Forces and potentials from energy bounds for ¹Σ⁺ and ³Σ⁺ in Li₂H⁵⁺ (line with spacings R and 3R/2, R = 1 bohr)

Two electrons move in the continuum around fixed nuclei: Li(1), Li(2) and H lie on a line in that order, with spacings R and 3R/2, where R = 1. In atomic units Ĥ = h₁ + h₂ + 1/r₁₂, with h = −∇²/2 − 3/r_Li(1) − 3/r_Li(2) − 1/r_H. Energies omit the nuclear repulsion, 9/1 + 3/1.5 + 3/2.5 = 12.2. The point group is C∞v, of whose rotations about the z axis only multiples of 45° are used to sort the states. In each of the sectors ¹Σ⁺ (totally symmetric) and ³Σ⁺, the levels are E₀ ≤ E₁ ≤ …, with each multiplet counted once. What does an enclosure of E₀ prove about the exact state?

Bounds are rounded outwards (lower ones and ρ down, upper ones up), and the factor 2λ + 2c − s is rounded up. Relative widths come from the printed numbers.

Certified lower bounds on the levels of h include −8.731 (1σ), −6.863 (2σ), −3.634 (3σ) and −3.050 (4σ). Their sums bound the levels of Ĥ, as the repulsion is positive. Bazley's projection, 1/r₁₂ ≥ (Q r₁₂ Q)⁻¹ with Q spanned by the pairs of 37 orbitals, restores part of it:

sector | some low configurations without repulsion | Bazley's E₀ ≥ | Bazley's E₁ ≥
¹Σ⁺ | (1σ)² −17.462, 1σ 2σ −15.594, (2σ)² −13.726 | −16.058 | −13.913
³Σ⁺ | 1σ 2σ −15.594, 1σ 3σ −12.365, 1σ 4σ −11.781 | −14.660 | −11.729

A normalized ψ of K correlated Gaussians has λ = ⟨Ĥ⟩ and r = (Ĥ − λ)ψ. Even with half its kinetic energy, h is certified to stay above −13.7. So with T the electrons' kinetic energy and any s > 0, Ĥ + c ≥ (T + s)/2 for c = 27.4 + s/2. Given ρ ≤ E₁ and μ ≥ ⟨r|(Ĥ + c)⁻¹|r⟩, the weighted Temple inequality bounds λ − E₀ by ε = μ(ρ + c)/(ρ − λ). Where Bazley's bound on E₀ is closer, ε is the distance to that. The part χ of ψ orthogonal to the exact state lies above ρ and has ⟨χ|Ĥ − E₀|χ⟩ ≤ ε, so ‖χ‖² ≤ b = ε/(ρ − λ) and ⟨χ|T|χ⟩ ≤ τ = 2ε + (2λ + 2c − s)b. By hydrogen's inequality ⟨χ|1/r|χ⟩ ≤ ‖χ‖‖∇χ‖, its 1/r₁₂ is at most √(bτ), and its Σ1/r over both electrons twice that. For an operator A ≥ 0, √⟨A⟩ obeys the triangle inequality, so the exact mean lies between the two values (√⟨ψ|A|ψ⟩ ± √⟨χ|A|χ⟩)², once the larger is divided by 1 − b. Each step is rounded outwards, with μ covering the rounding of λ, and each ± has one more unit in its last digit for the rounding of the root before it.

¹Σ⁺ has ρ = −13.913, s = 5 and c = 29.9. Some smaller bases give:

K | λ | μ | ε | b | τ | √(T in ψ) ± √τ | exact T
32 | −15.9722 | 0.00643 | 0.0500 | 0.0243 | 0.656 | 2.844 ± 0.811 | [4.1, 13.7]
64 | −15.97445 | 0.000696 | 0.00540 | 0.00262 | 0.0707 | 2.845 ± 0.267 | [6.6, 9.8]
128 | −15.974696 | 5.90×10⁻⁵ | 0.000458 | 0.000223 | 0.00602 | 2.8446 ± 0.0777 | [7.65, 8.55]

At K = 256 (45 s), λ = −15.9747153 and μ = 4.84×10⁻⁶. Rounding up, ε = 0.0000376, b = 0.0000376/2.0617153 = 1.83×10⁻⁵, τ = 2·0.0000376 + 22.86·1.83×10⁻⁵ = 0.000494 and √(bτ) = 9.51×10⁻⁵.

A | mean in ψ | its root ± √(bound in χ) | exact mean | relative width
T | 8.09204 | 2.8447 ± 0.0224 | [7.96, 8.23] | 3.3%
1/r₁₂ | 1.361876 | 1.16699 ± 0.00977 | [1.339, 1.385] | 3.4%
Σ1/r_Li(1) | 3.88718 | 1.9716 ± 0.0139 | [3.83, 3.95] | 3.1%
Σ1/r_Li(2) | 4.23316 | 2.0575 ± 0.0139 | [4.17, 4.30] | 3.1%
Σ1/r_H | 1.06761 | 1.0333 ± 0.0139 | [1.039, 1.097] | 5.4%

³Σ⁺ has ρ = −11.729, s = 5 and c = 29.9. Some smaller bases give:

K | λ | μ | ε | b | τ | √(T in ψ) ± √τ | exact T
32 | −14.6318 | 0.00375 | 0.0235 | 0.00810 | 0.254 | 3.225 ± 0.505 | [7.3, 14.1]
64 | −14.63334 | 0.000448 | 0.00281 | 0.000968 | 0.0304 | 3.225 ± 0.176 | [9.2, 11.6]
128 | −14.633498 | 3.75×10⁻⁵ | 0.000235 | 8.10×10⁻⁵ | 0.00254 | 3.2252 ± 0.0505 | [10.07, 10.74]

At K = 256 (44 s), λ = −14.6335101 and μ = 4.36×10⁻⁶. Rounding up, ε = 0.0000273, b = 0.0000273/2.9045101 = 9.40×10⁻⁶, τ = 2·0.0000273 + 25.54·9.40×10⁻⁶ = 0.000295 and √(bτ) = 5.27×10⁻⁵.

A | mean in ψ | its root ± √(bound in χ) | exact mean | relative width
T | 10.40221 | 3.2252 ± 0.0173 | [10.29, 10.52] | 2.2%
1/r₁₂ | 0.930947 | 0.96486 ± 0.00727 | [0.916, 0.946] | 3.2%
Σ1/r_Li(1) | 4.13862 | 2.0344 ± 0.0104 | [4.096, 4.182] | 2.1%
Σ1/r_Li(2) | 4.15545 | 2.0385 ± 0.0104 | [4.113, 4.199] | 2.1%
Σ1/r_H | 1.08449 | 1.0414 ± 0.0104 | [1.062, 1.107] | 4.1%

The total energy E is E₀ ∈ [λ − ε, λ] plus the centres' own 12.2. The virial theorem gives the force on a uniform stretch, −R dE/dR = E + ⟨T⟩:

state | E | E + ⟨T⟩ | dE/dR | the frame tends to
¹Σ⁺ | [−3.7748, −3.7747] | [4.1852, 4.4553] | [−4.46, −4.18] | expand
³Σ⁺ | [−2.4336, −2.4335] | [7.8564, 8.0865] | [−8.09, −7.85] | expand

The exact means are ordered (with overlapping ones in braces) as follows.
T: ¹Σ⁺ < ³Σ⁺
1/r₁₂: ³Σ⁺ < ¹Σ⁺
Σ1/r_Li(1): ¹Σ⁺ < ³Σ⁺
Σ1/r_Li(2): {³Σ⁺, ¹Σ⁺}
Σ1/r_H: {¹Σ⁺, ³Σ⁺}